Ground-state phase diagram of the hard-core lattice gas on the square lattice

The infinite square lattice consists of the integer points (x, y), with metric R² = x² + y². Each site has an occupation n = 0 or 1, and H = Σ V nᵢnⱼ − Σ μ nᵢ, counting each pair once, with couplings labelled by symmetry class. No two particles may form a pair of class 1, 2 or 3.

class | R² | example | pairs per site
1 | 1 | (0,0) to (1,0) | 2
2 | 2 | (0,0) to (1,1) | 2
3 | 4 | (0,0) to (2,0) | 2
4 | 5 | (0,0) to (2,1) | 4
5 | 8 | (0,0) to (2,2) | 2

Bound the ground-state energy per site, E₀, for all real V₄, V₅ and μ.

With spatial averages θ = ⟨n⟩ and P = ⟨nᵢnⱼ⟩, the energy per site is E = −μθ + 4V₄P₄ + 2V₅P₅. An inequality that holds in every state of a small cluster can be averaged over all the cluster's symmetry images. That makes it a linear constraint on these moments in any configuration, periodic or not. Below, a, b, c, … are the values on a cluster's sites, in order, and brackets give the classes of their pairs.

On the 4-site cluster a (0,0), b (1,0), c (0,1), d (2,2) [ab, ac, bc excluded; bd, cd in class 4; ad in 5], the integer N = a+b+c−d has ⟨N⟩ = 2θ and ⟨N²⟩ = 4θ − 4P₄ − 2P₅, so N(N−1) ≥ 0 gives L₁ = θ − 2P₄ − P₅ ≥ 0.
On the 9-site cluster a (0,0), b (1,0), c (2,0), d (0,1), e (1,1), f (2,1), g (0,2), k (1,2), l (2,2) [ab, ac, ad, ae, ag, bc, bd, be, bf, bk, ce, cf, cl, de, df, dg, dk, ef, eg, ek, el, fk, fl, gk, gl, kl excluded; af, ak, bg, bl, cd, ck, dl, fg in 4; al, cg in 5], N = a+b+c+d+e+f+g+k+l has ⟨N⟩ = 9θ and ⟨N²⟩ = 9θ + 16P₄ + 4P₅, so (N−1)(N−2) ≥ 0 gives L₂ = 1 − 9θ + 8P₄ + 2P₅ ≥ 0.
On a (−1,0), b (0,0), c (1,0), d (2,0), e (−1,1), f (0,1), g (1,1), k (2,1), l (0,2), m (1,2), add these lines, whose means follow the arrows:
  −(b + c + e + f + g + k + l + m) → −8θ
  al + bk + bm + ce + cl + dm + em + kl → 8P₄
  ek − ad → 0, in a further class 6, with R² = 9
Over 31 allowed states the least sum is −1, so L₃ = 1 − 8θ + 8P₄ ≥ 0.

These, with the obvious P₄ ≥ 0 and P₅ ≥ 0, enclose a polytope with 6 vertices. As E is linear, its least value at a vertex bounds E₀ from below.

vertex | k with Lₖ = 0 | θ | P₄ | P₅ | E
I | 1 | 0 | 0 | 0 | 0
II | 1, 2 | 1/5 | 1/10 | 0 | (2V₄ − μ)/5
III | 1, 2, 3 | 1/6 | 1/24 | 1/12 | (V₄ + V₅ − μ)/6
IV | 1, 3 | 1/8 | 0 | 1/8 | (2V₅ − μ)/8
V | 2, 3 | 1/8 | 0 | 1/16 | (V₅ − μ)/8
VI | 2 | 1/9 | 0 | 0 | −μ/9

Periodic structures realize these:
I: the empty lattice.
II: particles only where 2x − y ≡ 0 mod 5 (5-site √5×√5 cell).
III: particles only where 2x − y ≡ 0 mod 6 (6-site cell).
IV: particles only at (0,0), with periods (2,2), (2,−2) (8-site 2√2×2√2 cell).
V: particles only where 3x − y ≡ 0 mod 8 (8-site cell).
VI: particles only at (0,0), with periods (3,0), (0,3) (9-site 3×3 cell).

As all 6 are realized, the bound is always exact. A realized vertex is a ground state wherever no adjacent vertex (in brackets) is lower:
I: 2V₄ ≥ μ (II), 2V₅ ≥ μ (IV), μ ≤ 0 (VI).
II: μ ≥ 2V₄ (I), 5V₅ + μ ≥ 7V₄ (III), 2μ ≥ 9V₄ (VI).
III: 7V₄ ≥ 5V₅ + μ (II), 2V₅ + μ ≥ 4V₄ (IV), μ ≥ 4V₄ + V₅ (V).
IV: μ ≥ 2V₅ (I), 4V₄ ≥ 2V₅ + μ (III), V₅ ≤ 0 (V).
V: 4V₄ + V₅ ≥ μ (III), V₅ ≥ 0 (IV), μ ≥ 9V₅ (VI).
VI: μ ≥ 0 (I), 9V₄ ≥ 2μ (II), 9V₅ ≥ μ (V).

The last table starts from the box in which each moment has its own range, and admits the Lₖ by cluster size. It counts the region's vertices and those that a structure realizes. The searches whose results were kept took 0.2 s, with candidate clusters and inequalities already listed.

inequalities | vertices | realized | relative volume
none | 8 | 1 | 3890
up to 4 sites | 4 | 1 | 325
up to 9 sites | 4 | 3 | 1.03
up to 10 sites | 6 | 6 | 1.00